Testing ten moments of four fermion modes

The c are fermion operators, and n = c†c. Does any state have these means?
  (a) ⟨n₃⟩ = 0.12, ⟨n₄⟩ = 0.76, ⟨n₁n₃⟩ = 0.04, ⟨n₁n₄⟩ = 0.36, ⟨n₂n₄⟩ = 0.36, ⟨c†₃c₄⟩ = −0.24, ⟨n₁c†₃c₄⟩ = −0.12, ⟨n₄c†₁c₂⟩ = 0.36, ⟨n₄c†₁c₃⟩ = 0.12, ⟨c†₁c†₄c₃c₂⟩ = −0.12
  (b) ⟨n₃⟩ = 0.5, ⟨n₄⟩ = 0.4, ⟨n₁n₃⟩ = 0.2, ⟨n₁n₄⟩ = 0, ⟨n₂n₄⟩ = 0.3, ⟨c†₃c₄⟩ = 0.1, ⟨n₁c†₃c₄⟩ = −0.2, ⟨n₄c†₁c₂⟩ = −0.2, ⟨n₄c†₁c₃⟩ = 0.1, ⟨c†₁c†₄c₃c₂⟩ = −0.1
  (c) ⟨n₃⟩ = 0.1, ⟨n₄⟩ = 0.6, ⟨n₁n₃⟩ = 0, ⟨n₁n₄⟩ = 0.4, ⟨n₂n₄⟩ = 0.1, ⟨c†₃c₄⟩ = 0, ⟨n₁c†₃c₄⟩ = 0.1, ⟨n₄c†₁c₂⟩ = −0.2, ⟨n₄c†₁c₃⟩ = 0.2, ⟨c†₁c†₄c₃c₂⟩ = 0
  (d) ⟨n₃⟩ = 0.92, ⟨n₄⟩ = 0.48, ⟨n₁n₃⟩ = 0.22, ⟨n₁n₄⟩ = 0.28, ⟨n₂n₄⟩ = 0.12, ⟨c†₃c₄⟩ = 0.36, ⟨n₁c†₃c₄⟩ = 0.34, ⟨n₄c†₁c₂⟩ = 0.16, ⟨n₄c†₁c₃⟩ = −0.38, ⟨c†₁c†₄c₃c₂⟩ = 0.36

(a) For A = x₁·c†₁c₃ + x₂·c†₁c₄ + x₃·c†₂c₄ + x₄·n₄ with real x, every state has ⟨A†A⟩ = xᵀMx ≥ 0 (the G condition). Here Mᵢⱼ is the real part of ⟨Oᵢ†Oⱼ⟩, for the operators O in A. The given means are real, so the adjoint of each operator has the same mean:
  M₁₁ = ⟨n₃⟩ − ⟨n₁n₃⟩; M₁₂ = ⟨c†₃c₄⟩ − ⟨n₁c†₃c₄⟩; M₁₃ = −⟨c†₁c†₄c₃c₂⟩; M₁₄ = ⟨n₄c†₁c₃⟩
  M₂₂ = ⟨n₄⟩ − ⟨n₁n₄⟩; M₂₃ = −⟨n₄c†₁c₂⟩; M₂₄ = 0
  M₃₃ = ⟨n₄⟩ − ⟨n₂n₄⟩; M₃₄ = 0
  M₄₄ = ⟨n₄⟩
With the given numbers, M = [[0.08, −0.12, 0.12, 0.12], [−0.12, 0.4, −0.36, 0], [0.12, −0.36, 0.4, 0], [0.12, 0, 0, 0.76]]. No principal 2 × 2 minor is negative. Completing squares,
  25xᵀMx = (1/19)(3x₁ + 19x₄)² + (1/10)(−3x₁ + 10x₂ − 9x₃)² + (1/190)(3x₁ + 19x₃)² + (11/19)x₁².

No square has a negative coefficient, which proves nothing by itself. But the means are those of −2|1100⟩ − |1010⟩ + 3|1001⟩ − |0110⟩ + 3|0101⟩ + |0011⟩ (created in the order of the modes), of squared norm 25.

(b) With the given numbers, M = [[0.3, 0.3, 0.1, 0.1], [0.3, 0.4, 0.2, 0], [0.1, 0.2, 0.1, 0], [0.1, 0, 0, 0.4]]. Completing squares,
  10xᵀMx = (1/4)(x₁ + 4x₄)² + (x₁ + 2x₂ + x₃)² + (1/28)(7x₁ + 4x₂)² − (4/7)x₂².

The squared forms are independent, so a negative coefficient makes xᵀMx negative for some x, and no state has these means. For example, A = c†₁c₃ − 2c†₁c₄ + 2c†₂c₄ demands ⟨n₃⟩ + 8⟨n₄⟩ − 4⟨c†₃c₄⟩ − ⟨n₁n₃⟩ − 4⟨n₁n₄⟩ − 4⟨n₂n₄⟩ + 4⟨n₁c†₃c₄⟩ + 8⟨n₄c†₁c₂⟩ − 4⟨c†₁c†₄c₃c₂⟩ ≥ 0, but 0.5 + 8·0.4 − 4·0.1 − 0.2 − 4·0.3 + 4·(−0.2) + 8·(−0.2) − 4·(−0.1) = −0.1.

(c) With the given numbers, M = [[0.1, −0.1, 0, 0.2], [−0.1, 0.2, 0.2, 0], [0, 0.2, 0.5, 0], [0.2, 0, 0, 0.6]]. Completing squares,
  10xᵀMx = (2/3)(x₁ + 3x₄)² + (1/3)(x₁ − 3x₂)² + (1/5)(2x₂ + 5x₃)² − (9/5)x₂².

No state has these means: A = −n₄ + 2c†₁c₃ + 2c†₁c₄ − c†₂c₄ demands 4⟨n₃⟩ + 6⟨n₄⟩ + 8⟨c†₃c₄⟩ − 4⟨n₁n₃⟩ − 4⟨n₁n₄⟩ − ⟨n₂n₄⟩ − 8⟨n₁c†₃c₄⟩ + 4⟨n₄c†₁c₂⟩ − 4⟨n₄c†₁c₃⟩ + 4⟨c†₁c†₄c₃c₂⟩ ≥ 0, but 4·0.1 + 6·0.6 − 4·0.4 − 0.1 − 8·0.1 + 4·(−0.2) − 4·0.2 = −0.1.

(d) With the given numbers, M = [[0.7, 0.02, −0.36, −0.38], [0.02, 0.2, −0.16, 0], [−0.36, −0.16, 0.36, 0], [−0.38, 0, 0, 0.48]]. Completing squares,
  50xᵀMx = (1/24)(−19x₁ + 24x₄)² + (2/9)(−9x₁ − 4x₂ + 9x₃)² + (1/1128)(47x₁ − 168x₂)² − (7858/423)x₂².

No state has these means: A = n₄ + c†₁c₃ + c†₁c₄ + c†₂c₄ demands ⟨n₃⟩ + 3⟨n₄⟩ + 2⟨c†₃c₄⟩ − ⟨n₁n₃⟩ − ⟨n₁n₄⟩ − ⟨n₂n₄⟩ − 2⟨n₁c†₃c₄⟩ − 2⟨n₄c†₁c₂⟩ + 2⟨n₄c†₁c₃⟩ − 2⟨c†₁c†₄c₃c₂⟩ ≥ 0, but 0.92 + 3·0.48 + 2·0.36 − 0.22 − 0.28 − 0.12 − 2·0.34 − 2·0.16 + 2·(−0.38) − 2·0.36 = −0.02.